Making a bootstrap see the offset charge of three capacitively coupled Josephson junctions

Superconducting islands 1, 2 and 3 and the ground, 0, are joined by the junctions 1–0, 1–3 and 2–0. A junction of the default area, 1, has capacitance C and Josephson energy 0.5, in units of e²/2C. A further capacitance C joins each of 1–2 and 2–3. H = 4(n − g)ᵀc⁻¹(n − g) + V, where c is the capacitance matrix in units of C, nⱼ = −i ∂/∂φⱼ counts Cooper pairs, with no cut-off, the offset charges are g = (0.1, 0.5, 0), and
  V = −0.5 cos φ₁ − 0.5 cos φ₂ − 0.5 cos(φ₁ − φ₃).
Bound the ground energy E₀.

Bounds, including those on the charging energy, ε and the shift, are rounded outwards (lower ones down, upper ones up). Gaps and percentages come from the printed numbers.

Here c = [3, −1, −1; −1, 3, −1; −1, −1, 2], so the charging energy at g = 0 is 2.5n₁² + 3n₁n₂ + 4n₁n₃ + 2.5n₂² + 4n₂n₃ + 4n₃². With the offsets it is 2.5n₁² + 3n₁n₂ + 4n₁n₃ + 2.5n₂² + 4n₂n₃ + 4n₃² − 2n₁ − 2.8n₂ − 2.4n₃ + 0.8. With uⱼ = exp(iφⱼ), n − g has the same commutators as n, so squares alone can't prove more than the ground energy at g = 0. But charges are integers, which makes each of these products P nonnegative:
  n₁(n₁ − 1), n₂(n₂ − 1), n₃(n₃ − 1), (n₁ + n₂)(n₁ + n₂ − 1), (n₁ + n₃)(n₁ + n₃ − 1), (n₂ + n₃)(n₂ + n₃ − 1), (n₁ − n₃)(n₁ − n₃ − 1), (n₁ − n₂)(n₁ − n₂ + 1), (n₂ − n₃)(n₂ − n₃ − 1), (n₁ + n₂ + n₃)(n₁ + n₂ + n₃ − 1)

Subtracting
  0.6n₂(n₂ − 1) + 0.3(n₂ + n₃)(n₂ + n₃ − 1) + 0.8(n₁ + n₂ + n₃)(n₁ + n₂ + n₃ − 1)
leaves the charging energy 1.7n₁² + 1.4n₁n₂ + 2.4n₁n₃ + 0.8n₂² + 1.8n₂n₃ + 2.9n₃² − 1.2n₁ − 1.1n₂ − 1.3n₃ + 0.8, which is at least 0.4087 for all real n. Its offset can only raise the energy, so E₀ ≥ 0.4087 + min ε, where ε is the local energy of any exp F under 1.7n₁² + 1.4n₁n₂ + 2.4n₁n₃ + 0.8n₂² + 1.8n₂n₃ + 2.9n₃² + V. Take
  F = 0.2 cos φ₁ + 0.4 cos φ₂ + 0.2 cos(φ₁ − φ₃)
  ∂₁F = −0.2 sin φ₁ − 0.2 sin(φ₁ − φ₃)
  ∂₂F = −0.4 sin φ₂
  ∂₃F = 0.2 sin(φ₁ − φ₃)
  ε = −0.142 − 0.16 cos φ₁ − 0.18 cos φ₂ − 0.02 cos φ₃ + 0.034 cos 2φ₁ + 0.056 cos(φ₁ + φ₂) − 0.06 cos(φ₁ − φ₃) − 0.056 cos(φ₁ − φ₂) + 0.064 cos 2φ₂ + 0.02 cos(2φ₁ − φ₃) − 0.016 cos(φ₁ + φ₂ − φ₃) + 0.016 cos(φ₁ − φ₂ − φ₃) + 0.044 cos(2φ₁ − 2φ₃)
A sum of squares proves ε ≥ −0.51, so E₀ ≥ −0.1013. On the charge states (−1, 1, 0), (−1, 1, 1), (0, 0, 0), (0, 1, 0), (1, 0, 0), (1, 1, −1),
  H = [2, 0, 0, −0.25, 0, 0; 0, 3.6, 0, −0.25, 0, 0; 0, 0, 0.8, −0.25, −0.25, 0; −0.25, −0.25, −0.25, 0.5, 0, −0.25; 0, 0, −0.25, 0, 1.3, 0; 0, 0, 0, −0.25, 0, 2.4],
and the vector (0.15, 0.08, 0.54, 1, 0.13, 0.12) gives E₀ ≤ 0.280.

Level L imposes ⟨O†O⟩ ≥ 0 on products of up to L of V's exponentials, or up to L − 1 and one charge, and ⟨O†PO⟩ ≥ 0 on products of up to L − 1. The duals are checked exactly. The gap is the distance to the best upper bound, relative to the shift E₀(g) − E₀(0) ≈ 0.377.

L | free moments | lower bound without P | with P | gap | seconds
1 | 30 | −0.29 | −0.02 | 0.66 | 0.05
2 | 238 | −0.1504 | 0.2200 | 0.023 | 2

A trial state with all |nⱼ| ≤ 9 gives E₀ ≤ 0.2287. At g = 0, the last bound without P and a similar trial state put E₀(0) in [−0.1504, −0.1486], so the shift lies in [0.3686, 0.3791]. At level 2 the heaviest term with P is about 1.1 O†PO, with P = (n₁ + n₂ + n₃)(n₁ + n₂ + n₃ − 1) and O ≈ 1 − 0.1u₁ − 0.1u₂, rounded to tenths and without any smaller terms.

kept at level 2 (selected cases) | lower bound | part of the full gain
no P | −0.1504 | 0%
only ⟨P⟩ ≥ 0 | 0.1420 | 78.9%
only single islands' P | 0.1122 | 70.9%
only P = n₁(n₁ − 1) | −0.1388 | 3.1%
only P = n₂(n₂ − 1) | 0.1070 | 69.5%
only P = n₃(n₃ − 1) | −0.1504 | 0%
only P = (n₁ + n₂)(n₁ + n₂ − 1) | −0.0280 | 33.0%
only P = (n₁ + n₃)(n₁ + n₃ − 1) | −0.1379 | 3.4%
only P = (n₂ + n₃)(n₂ + n₃ − 1) | 0.0634 | 57.7%
only P = (n₁ + n₂ + n₃)(n₁ + n₂ + n₃ − 1) | 0.0933 | 65.8%
everything | 0.2200 | 100%

The last optimum without P has ⟨n⟩ = g, and its least ⟨P⟩ is ⟨n₂(n₂ − 1)⟩ = −0.23, which no integer charge allows.

As the first offset varies:

g₁ | E₀, from level 2 and a trial state
0 | [0.2351, 0.2427]
0.2 | [0.1979, 0.2068]
0.3 | [0.1954, 0.2043]
0.4 | [0.2203, 0.2302]